Building the Kantorovich potential of six electrons on 11 sites of a square lattice

A finite lattice model has six electrons, at most one per site. The sites are A (1,0), B (3,0), C (0,1), D (1,1), E (2,1), F (3,1), G (1,2), H (3,2), J (4,2), K (3,3), L (4,3):

    A   B
  C D E F
    G   H J
        K L

The screened pair energy 100 exp(−r/2)/r is rounded to w = 61, 35, 18, 15, 9, 7, 7, 5, 3, 3, 2 at squared distances r² = 1, 2, 4, 5, 8, 9, 10, 13, 17, 18, 20. The mean occupations are ρ = A 0.3, B 0.3, C 0.3, D 0.3, E 0.5, F 0.5, G 0.4, H 0.9, J 0.7, K 0.9, L 0.9. A plan is a mixture of configurations (lists of occupied sites) with these means, and V is the least mean repulsion of any plan. No quantum state with these occupations has less.

The pair energies are
   B  C  D  E  F  G  H  J  K  L
A 18 35 61 35 15 18  9  5  5  3
B     7 15 35 61  9 18 15  7  7
C       61 18  7 35  7  3  5  2
D          61 18 61 15  7  9  5
E             61 35 35 15 15  9
F                15 61 35 18 15
G                   18  7 15  7
H                      61 61 35
J                         35 61
K                            61

Given any potential u on the sites, call a configuration's repulsion minus its sum of u its net energy. If c is the lowest of the 462 net energies, averaging gives V ≥ c + Σ u_i ρ_i. Start from the Hartree potential Σ_{j≠i} w_ij ρ_j, rounded: u = A 85, B 103, C 72, D 136, E 153, F 176, G 103, H 199, J 178, K 165, L 149. The lowest is AFGJKL, with c = 315 − 85 − 176 − 103 − 178 − 165 − 149 = −541, so V ≥ −541 + 910.8 = 369.8.

If every lowest configuration has at most k electrons in a set S, but ρ(S) > k, raising u on S by δ gains δ(ρ(S) − k), until a fuller configuration ties. Each step scans many sets for an S with a large gain. It lists the configurations that are lowest, then one that ties with them soonest and its present net energy.
1. S = HKL has ρ = 2.7 but gets 2 from AFGJKL. BDFHKL has 3 there, at 406 − 103 − 136 − 176 − 199 − 165 − 149 = −522, so δ = 19. Now u = (85, 103, 72, 136, 153, 176, 103, 218, 178, 184, 168), c = −579, V ≥ 383.1.
2. S = ACDEGHJKL has ρ = 5.2 but gets at most 5 from AFGJKL, BDFHKL. AEGHJK has 6 there, at 369 − 85 − 153 − 103 − 218 − 178 − 184 = −552, so δ = 27. Now u = (112, 103, 99, 163, 180, 176, 130, 245, 205, 211, 195), c = −714, V ≥ 388.5.
3. S = BEFGHJKL has ρ = 5.1 but gets 5 from AEGHJK, AEGHJL, AFGJKL, DEHJKL. BEGHKL has 6 there, at 367 − 103 − 180 − 130 − 245 − 211 − 195 = −697, so δ = 17. Now u = (112, 120, 99, 163, 197, 193, 147, 262, 222, 228, 212), c = −799, V ≥ 390.2.
4. S = BFHJ has ρ = 2.4 but gets 2 from AEGHJK, AEGHJL, AFGJKL, BEGHKL, DEHJKL. BDHJKL has 3 there, at 412 − 120 − 163 − 262 − 222 − 228 − 212 = −795, so δ = 4. Now u = (112, 124, 99, 163, 197, 197, 147, 266, 226, 228, 212), c = −807, V ≥ 391.8.
5. S = FHJ has ρ = 2.1 but gets at most 2 from AEGHJK, AEGHJL, AFGJKL, BDHJKL, BEGHJK, BEGHKL, DEHJKL. AFGHJK has 3 there, at 378 − 112 − 197 − 147 − 266 − 226 − 228 = −798, so δ = 9. Now u = (112, 124, 99, 163, 197, 206, 147, 275, 235, 228, 212), c = −825, V ≥ 392.7.
6. S = BCEFL has ρ = 2.5 but gets at most 2 from AEGHJK, AEGHJL, AFGHJK, AFGJKL, BDHJKL, BEGHJK, DEHJKL. BEGHJL has 3 there, at 367 − 124 − 197 − 147 − 275 − 235 − 212 = −823, so δ = 2. Now u = (112, 126, 101, 163, 199, 208, 147, 275, 235, 228, 214), c = −829, V ≥ 393.7.
7. S = FH has ρ = 1.4 but gets 1 from AEGHJL, AFGJKL, BDHJKL, BEGHJK, BEGHJL, CEHJKL, DEHJKL. AFGHKL has 2 there, at 356 − 112 − 208 − 147 − 275 − 228 − 214 = −828, so δ = 1. Now u = (112, 126, 101, 163, 199, 209, 147, 276, 235, 228, 214), c = −830, V ≥ 394.1.
8. S = ABCDEF has ρ = 2.2 but gets 2 from AEGHJL, AFGHKL, AFGJKL, BDHJKL, BEGHJK, BEGHJL, CEHJKL, DEHJKL. BCEHJK has 3 there, at 337 − 126 − 101 − 199 − 276 − 235 − 228 = −828, so δ = 2. Now u = (114, 128, 103, 165, 201, 211, 147, 276, 235, 228, 214), c = −834, V ≥ 394.5.
9. S = CDF has ρ = 1.1 but gets at most 1 from AEGHJL, AFGHKL, AFGJKL, BCEHJK, BDHJKL, BEGHJK, BEGHJL, CEHJKL, DEHJKL. CEFJKL has 2 there, at 360 − 103 − 201 − 211 − 235 − 228 − 214 = −832, so δ = 2. Now u = (114, 128, 105, 167, 201, 213, 147, 276, 235, 228, 214), c = −836, V ≥ 394.7.
10. S = BEFHL has ρ = 3.1 but gets at most 3 from AFGHKL, AFGJKL, BCEHJK, BDHJKL, CEFJKL, CEHJKL, DEHJKL, DFHJKL. BEGHJL has 4 there, at 367 − 128 − 201 − 147 − 276 − 235 − 214 = −834, so δ = 2. Now u = (114, 130, 105, 167, 203, 215, 147, 278, 235, 228, 216), c = −842, V ≥ 394.9.

The lowest configurations can now be mixed into ρ, and such a plan attains the bound:
probability | configuration | repulsion | sum of u
0.3 | AFGHKL | 356 | 1198
0.1 | BCEHJK | 337 | 1179
0.1 | BDHJKL | 412 | 1254
0.1 | BEGHJL | 367 | 1209
0.1 | CEFJKL | 360 | 1202
0.1 | CEHJKL | 423 | 1265
0.1 | DEHJKL | 485 | 1327
0.1 | DFHJKL | 497 | 1339
Hence V = 0.3·356 + 0.1·337 + 0.1·412 + 0.1·367 + 0.1·360 + 0.1·423 + 0.1·485 + 0.1·497 = 394.9, which is 60.27 below the mean field, Σ_{i<j} w_ij ρ_i ρ_j = 455.17. Relative to that 60.27, the gap was 42% initially, 11% after step 2, 3.7% after step 5, 0.66% after step 8 and 0.33% after step 9.

An error in the potential leaves the bound valid, at this price:
change | a lowest configuration | change in c | change in Σ u_i ρ_i | loss
u_H + 5 | AFGHKL | −5 | 4.5 | 0.5
u_H − 5 | CEFJKL | 0 | −4.5 | 4.5
u_L + 5 | AFGHKL | −5 | 4.5 | 0.5
u_L − 5 | BCEHJK | 0 | −4.5 | 4.5
u_E + 5 | BCEHJK | −5 | 2.5 | 2.5
u_E − 5 | AFGHKL | 0 | −2.5 | 2.5
u_G + 5 | AFGHKL | −5 | 2 | 3
u_G − 5 | BCEHJK | 0 | −2 | 2